24 + 7 unequal charges on the sphere S² with the long-range repulsion −r

31 classical particles lie on the unit sphere in ℝ³: 24 of kind A with charge q = 1 and 7 of kind B with charge q = 6. A pair at chord distance r has the energy qq′ times −r. Enclose the lowest total energy E₀.

Bounds are rounded outwards (lower ones down, upper ones up). Unless stated otherwise, gaps come from the printed bounds, and shares of the gap are rounded so that they add up.

With t = x·y = 1 − r²/2, two unit charges have f(t) = −(2 − 2t)^(1/2). The zonal polynomials of S² are P₁ = t, P₂ = (3t² − 1)/2, P₃ = (5t³ − 3t)/2, P₄ = (35t⁴ − 30t² + 3)/8, … By the addition theorem, Σ_ij z_i z_j P_k(t_ij) ≥ 0 for any weights z.

First take z = q. Then any h = Σ c_k P_k ≤ f with c₁, c₂, … ≥ 0 gives E₀ ≥ [4356c₀ − 276h(1)]/2, as Σq = 66 and Σq² = 276. That is the Delsarte–Yudin problem for M = 363/23 ≈ 15.783 equal particles. If their low multipoles vanished, a particle's partners would have Σ t^j = M⟨t^j⟩ − 1, with the uniform average ⟨t^j⟩, that is −1, 4.2609, −1, 2.1565, −1, 1.2547, … The best h of degree m touches f at the nodes t of their Gauss or Radau rule, with weights w, and proves 138 Σ w f. The table uses the unrounded t and w.
m | t (w) | f(t) | lower bound
1 | −0.068 (14.78) | −1.461 | −2981
2 | −1 (3.64), 0.237 (11.15) | −2.000, −1.236 | −2904.4
3 | −0.618 (7.15), 0.448 (7.63) | −1.799, −1.051 | −2881.8
4 | −1 (1.53), −0.377 (7.17), 0.531 (6.08) | −2.000, −1.659, −0.9683 | −2877.00
5 | −0.825 (3.44), −0.188 (6.11), 0.571 (5.23) | −1.911, −1.541, −0.9266 | −2875.74

A single h touches f at the same t for all pairs, whatever their charges. Instead give pairs of the kinds a and b their own h_ab = c_ab + Σ G_k[a, b] P_k ≤ f. If the matrices G_k are positive semidefinite, each multipole term T_k = ½ Σ_ij q_i q_j G_k[a_i, a_j] P_k(t_ij) is nonnegative, and E is a constant plus Σ_pairs qq′(f − h_ab) + Σ T_k. A certificate of degree 4, checked in interval arithmetic, is
h_AA = −1.342102 + 0.78762 P₁ + 0.16975 P₂ + 0.0671 P₃ + 0.02706 P₄
h_AB = −1.343211 + 0.77525 P₁ + 0.15456 P₂ + 0.04906 P₃ + 0.01296 P₄
h_BB = −1.34729 + 0.76308 P₁ + 0.14073 P₂ + 0.03672 P₃ + 0.00634 P₄
The G_k pass an exact positivity test, with determinants 4.5×10⁻⁶, 1.2×10⁻⁷, 5.7×10⁻⁵, 3.6×10⁻⁶. The constant is qq′c_ab for each pair, less ½q² Σ_k G_k[a, a] for each particle:
E₀ ≥ 276 × (−1.342102) + 1008 × (−1.343211) + 756 × (−1.34729) − 12 × 1.05153 − 126 × 0.94687 = −2874.85206.

Semidefinite programs give the best certificates. The middle columns are the dual optimum's nearest shell with at least 0.05 partners, as t (partners), and are uncertified.
degree | A around A | A around B | B around B | lower bound | seconds
1 | 0.037 (23) | −0.046 (24) | −0.135 (6) | −2980 | 0.06
2 | 0.382 (18.73) | 0.264 (17.2) | 0.134 (4.75) | −2903.1 | 0.07
4 | 0.733 (12.53) | 0.54 (7.38) | 0.358 (3.54) | −2874.85 | 0.1
7 | 0.856 (7.07) | 0.604 (5.47) | 0.367 (3.54) | −2871.937 | 0.3
10 | 0.896 (5.17) | 0.617 (3.5) | 0.392 (3.68) | −2871.453 | 0.4
16 | 0.902 (4.6) | 0.628 (3.17) | 0.394 (3.69) | −2871.407 | 0.6
24 | 0.903 (4.56) | 0.627 (3.17) | 0.394 (3.69) | −2871.406 | 1.0

The best of 800 numerical descents (point group Cs) has its nearest pairs in these ranges (up to four in a row).
pairs | t (partners) | energy of all such pairs
A around A | 0.93 to 0.58 (10.25), 0.48 to −0.29 (9.58), −0.35 to −0.53 (2.17), −0.62 to −0.78 (1) | −295.087
A around B | 0.67 to 0.61 (3.29), 0.35 to 0.28 (3.57), 0.22 (0.29), −0.03 to −0.14 (3.86) | −1525.237
B around B | 0.42 to 0.37 (3.43), −0.46 (0.57), −0.54 to −0.59 (1.71), −0.97 (0.29) | −1050.976
So −2871.406 ≤ E₀ ≤ −2871.300. Relative to the correlation energy (the 151.3 saved over random positions), the gap is 2.9% with a single h of degree 5, and with matrices 72% at degree 1, 21% at 2, 2.3% at 4, 0.42% at 7, 0.10% at 10, 0.071% at 16 and 0.070% at 24.

From unrounded values, the last gap comes from T₃ (44%), f − h on AB pairs (10%), T₄ (9%), T₁₀ (5%) and other terms, each no larger (32% in all). In the degree-24 certificate, the top eigenvectors of G₁, G₂, …, times the charges, weight a B 5.88, 5.29, 4.12, 2.64, 0.9, −0.47 times as much as an A, against the charge ratio 6.